Anticommuting sets for the transverse-field Ising model on an infinite decorated chain of three sites per cell

Each site has a spin ½ with Pauli matrices X, Y, Z, and a string is a product of these. H is the sum of h over all shifts of the site numbers by multiples of 3. Enclose the ground-state energy per cell, e₀, for
  (a) h = −Z₁Z₂ − Z₁Z₃ − Z₂Z₅ − Z₂Z₆ − Z₃Z₆ − 3X₁ − 3X₂ − 3X₃
  (b) h = −2Z₁Z₂ − 2Z₁Z₃ − 2Z₂Z₅ − 2Z₂Z₆ − 2Z₃Z₆ − X₁ − X₂ − 2X₃
  (c) h = −2Z₁Z₂ − 2Z₁Z₃ − 2Z₂Z₅ − 3Z₂Z₆ − 2Z₃Z₆ − 4X₁ − 3X₂ − 2X₃

Bounds are rounded outwards (lower ones down, upper ones up). Percentages come from the rounded numbers as printed.

(a) Giving each term its own lowest eigenvalue, e₀ ≥ −14. After averaging the state over shifts, a string and its shifts have the same mean. These terms anticommute:
  Z₁Z₂ with X₁, X₂
  Z₁Z₃ with X₁, X₃
  Z₂Z₅ with X₂, X₅
  Z₂Z₆ with X₂, X₆
  Z₃Z₆ with X₃, X₆
A sum Σ aP of mutually anticommuting strings squares to Σ a², so it is at least −√(Σ a²). Splitting the terms into such groups,
  −3X₁ − Z₁Z₂ ≥ −√(9 + 1) = −√10
  −3X₂ − Z₂Z₅ ≥ −√(9 + 1) = −√10
  −3X₃ − Z₁Z₃ ≥ −√(9 + 1) = −√10
  −Z₂Z₆ − Z₃Z₆ ≥ −2 (term by term)
and e₀ ≥ −2 − 3√10 ≥ −11.4869.

Putting a = ⟨P⟩ gives Σ⟨P⟩² ≤ 1 on any such set. These inequalities can be added with weights, even where the sets overlap. The weighted sets
  3 × {Z₁Z₂, X₁}
  2 × {Z₁Z₃, X₁}
  1 × {Z₁Z₃, X₃}
  3 × {Z₂Z₅, X₂}
  2 × {Z₂Z₆, X₂}
  1 × {Z₂Z₆, X₆}
  3 × {Z₃Z₆, X₃}
add up to 3⟨Z₁Z₂⟩² + 3⟨Z₁Z₃⟩² + 3⟨Z₂Z₅⟩² + 3⟨Z₂Z₆⟩² + 3⟨Z₃Z₆⟩² + 5⟨X₁⟩² + 5⟨X₂⟩² + 5⟨X₃⟩² ≤ 15. By Cauchy–Schwarz, with each squared coupling divided by its coefficient in that sum,
  ⟨h⟩² ≤ 15·(1/3 + 1/3 + 1/3 + 1/3 + 1/3 + 9/5 + 9/5 + 9/5) = 106,
so e₀ ≥ −√106 ≥ −10.2957.

For an upper bound, take the state (unnormalized, with Z = 1 on ↑), repeated every three sites:
  3|↑↑↑⟩ + 4|↑↑↓⟩ + 3|↑↓↑⟩ + 5|↑↓↓⟩ + 3|↓↑↑⟩ + 4|↓↑↓⟩ + 4|↓↓↑⟩ + 7|↓↓↓⟩ on sites 1, 2 and 6, with ⟨X₁⟩ = 144/149, ⟨Z₁⟩ = −31/149, ⟨X₂⟩ = 138/149, ⟨Z₂⟩ = −49/149, ⟨X₆⟩ = 134/149, ⟨Z₆⟩ = −63/149, ⟨Z₁Z₂⟩ = 31/149, ⟨Z₂Z₆⟩ = 35/149
A term's mean is the product of its parts' means in the blocks. This gives ⟨h⟩ = −31/149 − (−31/149)·(−63/149) − (−49/149)·(−49/149) − 35/149 − (−63/149)·(−63/149) − 3·(144/149) − 3·(138/149) − 3·(134/149) ≤ −9.1936.

Hence −10.2957 ≤ e₀ ≤ −9.1936, a gap of 12% of the trial energy's depth below the spectrum's mean (at 0). A ring of 12 sites gives −9.494 (uncertified).

(b) Term by term, e₀ ≥ −14. Grouping the terms,
  −X₁ − 2Z₁Z₂ ≥ −√(1 + 4) = −√5
  −X₂ − 2Z₂Z₅ ≥ −√(1 + 4) = −√5
  −2X₃ − 2Z₁Z₃ ≥ −√(4 + 4) = −2√2
  −2Z₂Z₆ − 2Z₃Z₆ ≥ −4 (term by term)
and e₀ ≥ −4 − 2√2 − 2√5 ≥ −11.3006.

The weighted sets
  3 × {Z₁Z₂, X₁}
  1 × {Z₁Z₃, X₁}
  2 × {Z₁Z₃, X₃}
  3 × {Z₂Z₅, X₂}
  1 × {Z₂Z₆, X₂}
  2 × {Z₂Z₆, X₆}
  3 × {Z₃Z₆, X₃}
add up to 3⟨Z₁Z₂⟩² + 3⟨Z₁Z₃⟩² + 3⟨Z₂Z₅⟩² + 3⟨Z₂Z₆⟩² + 3⟨Z₃Z₆⟩² + 4⟨X₁⟩² + 4⟨X₂⟩² + 7⟨X₃⟩² ≤ 15. By Cauchy–Schwarz,
  ⟨h⟩² ≤ 15·(4/3 + 4/3 + 4/3 + 4/3 + 4/3 + 1/4 + 1/4 + 4/7) = 1625/14,
so e₀ ≥ −10.7737.

For an upper bound, take the state, repeated every three sites:
  7|↑↑↑⟩ + |↑↑↓⟩ + |↓↑↑⟩ on sites 1, 2 and 6, with ⟨X₁⟩ = ⟨X₆⟩ = 14/51, ⟨Z₁⟩ = ⟨Z₆⟩ = ⟨Z₁Z₂⟩ = ⟨Z₂Z₆⟩ = 49/51, ⟨X₂⟩ = 0, ⟨Z₂⟩ = 1
This gives ⟨h⟩ = −2·(49/51) − 2·(49/51)·(49/51) − 2 − 2·(49/51) − 2·(49/51)·(49/51) − 14/51 − 2·(14/51) ≤ −10.3590.

Hence −10.7737 ≤ e₀ ≤ −10.3590, a gap of 4.0% of the trial energy's depth below the spectrum's mean (at 0). A ring of 12 sites gives −10.438.

(c) Term by term, e₀ ≥ −20. Grouping the terms,
  −4X₁ − 2Z₁Z₂ ≥ −√(16 + 4) = −2√5
  −3X₂ − 3Z₂Z₆ ≥ −√(9 + 9) = −3√2
  −2X₃ − 2Z₁Z₃ ≥ −√(4 + 4) = −2√2
  −2Z₂Z₅ − 2Z₃Z₆ ≥ −4 (term by term)
and e₀ ≥ −4 − 5√2 − 2√5 ≥ −15.5433.

The weighted sets
  3 × {Z₁Z₂, X₁}
  3 × {Z₁Z₃, X₁}
  3 × {Z₂Z₅, X₂}
  3 × {Z₂Z₆, X₂}
  1 × {Z₂Z₆, X₆}
  3 × {Z₃Z₆, X₃}
add up to 3⟨Z₁Z₂⟩² + 3⟨Z₁Z₃⟩² + 3⟨Z₂Z₅⟩² + 4⟨Z₂Z₆⟩² + 3⟨Z₃Z₆⟩² + 6⟨X₁⟩² + 6⟨X₂⟩² + 4⟨X₃⟩² ≤ 16. By Cauchy–Schwarz,
  ⟨h⟩² ≤ 16·(4/3 + 4/3 + 4/3 + 9/4 + 4/3 + 16/6 + 9/6 + 4/4) = 204,
so e₀ ≥ −2√51 ≥ −14.2829.

For an upper bound, take these blocks side by side, repeated every three sites:
  5|↑⟩ + 2|↓⟩ on site 1, with ⟨X₁⟩ = 20/29, ⟨Z₁⟩ = 21/29
  5|↑⟩ + |↓⟩ on site 2, with ⟨X₂⟩ = 5/13, ⟨Z₂⟩ = 12/13
  7|↑⟩ + |↓⟩ on site 3, with ⟨X₃⟩ = 7/25, ⟨Z₃⟩ = 24/25
This gives ⟨h⟩ = −2·(21/29)·(12/13) − 2·(21/29)·(24/25) − 2·(12/13)·(12/13) − 3·(12/13)·(24/25) − 2·(24/25)·(24/25) − 4·(20/29) − 3·(5/13) − 2·(7/25) ≤ −13.4054.

Hence −14.2829 ≤ e₀ ≤ −13.4054, a gap of 6.5% of the trial energy's depth below the spectrum's mean (at 0). A ring of 12 sites gives −13.451.